Does a four-body molecule of mass ratio 27 lie below its two atoms?

In the 3D continuum and in atomic units, two particles of mass 27 and charge 1 and two of mass 1 and charge −1 interact by Coulomb forces alone. No exchange symmetry is imposed. Bound E, the bottom of the spectrum at zero total momentum.

Final and intermediate bounds are rounded outwards (lower ones down, upper ones up), with their coefficients rounded in the safe direction. Percentages come from the printed bounds, and any after "at least" is rounded down.

1. Hylleraas and Ore's state. Call the positive particles 3 and 4, a distance R apart. Take ψ = φ + χ, with φ = exp(−(6r₁₃ + r₁₄ + 6r₂₄ + r₂₃)/2) and χ the same with 1 and 2 swapped. ψ is also unchanged by swapping 3 with 4, or (1, 2) with (3, 4). So the two repulsions, the four attractions and the four ⟨p²⟩ are each equal, and χ² counts as φ². At fixed R the integrals over 1 and 2 factor into convolutions, here divided by 4π.
For φ², in units of 2/42875, e^(−6r) with e^(−r) gives f = −(24/R − 210)e^(−R) + (24/R + 35)e^(−6R). A factor 1/r on the first gives g = −(35/R − 1225/2)e^(−R) + (35/R)e^(−6R) and one on the second gives h = (210/R)e^(−R) − (210/R + 1225/2)e^(−6R).
The norm is ∫f²R² ≈ 8946.66, each repulsion is ∫f²R = 1099225/144 + 576·ln(49/24) ≈ 8044.64, and the attractions are ∫fgR² = 3953125/144 and ∫fhR² ≈ 8147.06. By parts, each p² gives (6∫fgR² + ∫fhR²)/2 ≈ 86430.3.
For φχ, in units of 1/2058, e^(−7r/2) with e^(−7r/2) gives f = (12 + 42R + 49R²)e^(−7R/2). A factor 1/r on the first gives g = (42 + 147R)e^(−7R/2).
The norm is ∫f²R² = 4752/343, each repulsion is ∫f²R = 1200/49, and the attractions are ∫fgR² = 216/7. With θ the angle at 1, ∇₁φ·∇₁χ = (3 + (37/4)·cos θ)φχ, and by parts 1 + cos θ averages like 4/(7r₁₃). So each p² gives (37/7)∫fgR² − (25/4)∫f²R² = 26244/343.
Adding them with the weights 1 and (125/12)², the squared ratio of their units, ⟨pᵢ²⟩ ≤ 9.06537 for all four, and the four attractions less the two repulsions are at least 6.04669. As Σ 1/(2mᵢ) = 28/27, the best dilation gives E ≤ −6.04669²/(4·(28/27)·9.06537) ≤ −0.9722.

2. Equal shares. Drop the repulsions, and let each particle split its kinetic energy equally among its attractive pairs. Each of the 4 pairs is a hydrogen atom, ak² − 1/r ≥ −1/(4a), where k is conjugate to r and a = 1/108 + 1/4 = 7/27. So E ≥ −4/(4·(7/27)) = −27/7 ≥ −3.8572.

3. Tuned shares. Write the momenta as Q/2 + uᵢ for the positive particles and −Q/2 + vⱼ for the negative ones, where Σ uᵢ = Σ vⱼ = 0. Let S = Σ uᵢ² and S′ = Σ vⱼ². The commutators of rᵢⱼ with uᵢ, −vⱼ and Q are 1/2, 1/2 and 1 times the canonical one. The kinetic energy is S/54 + S′/2 + 7Q²/27. Since (1/2)·0.174 + (1/2)·0.905 + 0.4605 = 1, k = 0.174uᵢ − 0.905vⱼ + 0.4605Q is conjugate to rᵢⱼ, and Σ k² ≤ 0.060552S + 1.6381S′ + 0.84825Q². With a = 0.305, aΣ k² is at most the kinetic energy, term by term, so E ≥ −4/(4·0.305) = −200/61 ≥ −3.2787.

4. Onsager's argument. Split 1/r = w + s with s = δ/(e^(δr) − 1). At wavenumber cδ, w's Fourier transform is proportional to 1/c² − Σ 2n/(n² + c²)², which is positive (Mathieu). So Σ qᵢqⱼw ≥ 0 with i = j included, and w(0) = δ/2. The w terms of all pairs are at least −(2 + 2)δ/4. Of the s terms keep only the attractions, with the last step's a and Hulthén's ak² − s ≥ −(1 − aδ)²/(4a):
E ≥ −4(1 − 0.305δ)²/(4·0.305) − δ ≥ −3.2787 + δ − 0.305δ². At δ = 1.6, E ≥ −2.4595.

Result: −2.4595 ≤ E ≤ −0.9722. Relative to the binding of two separate atoms, 27/28, the gaps are 299% (equal shares), 239% (tuned shares) and 154% (Onsager). Two separate atoms of reduced mass 27/28 have the energy −27/28. The trial state is at least 0.82% lower, so the system can't split that way (an ion and a free particle aren't examined). Both energies scale with the reduced mass, so that holds at every mass ratio.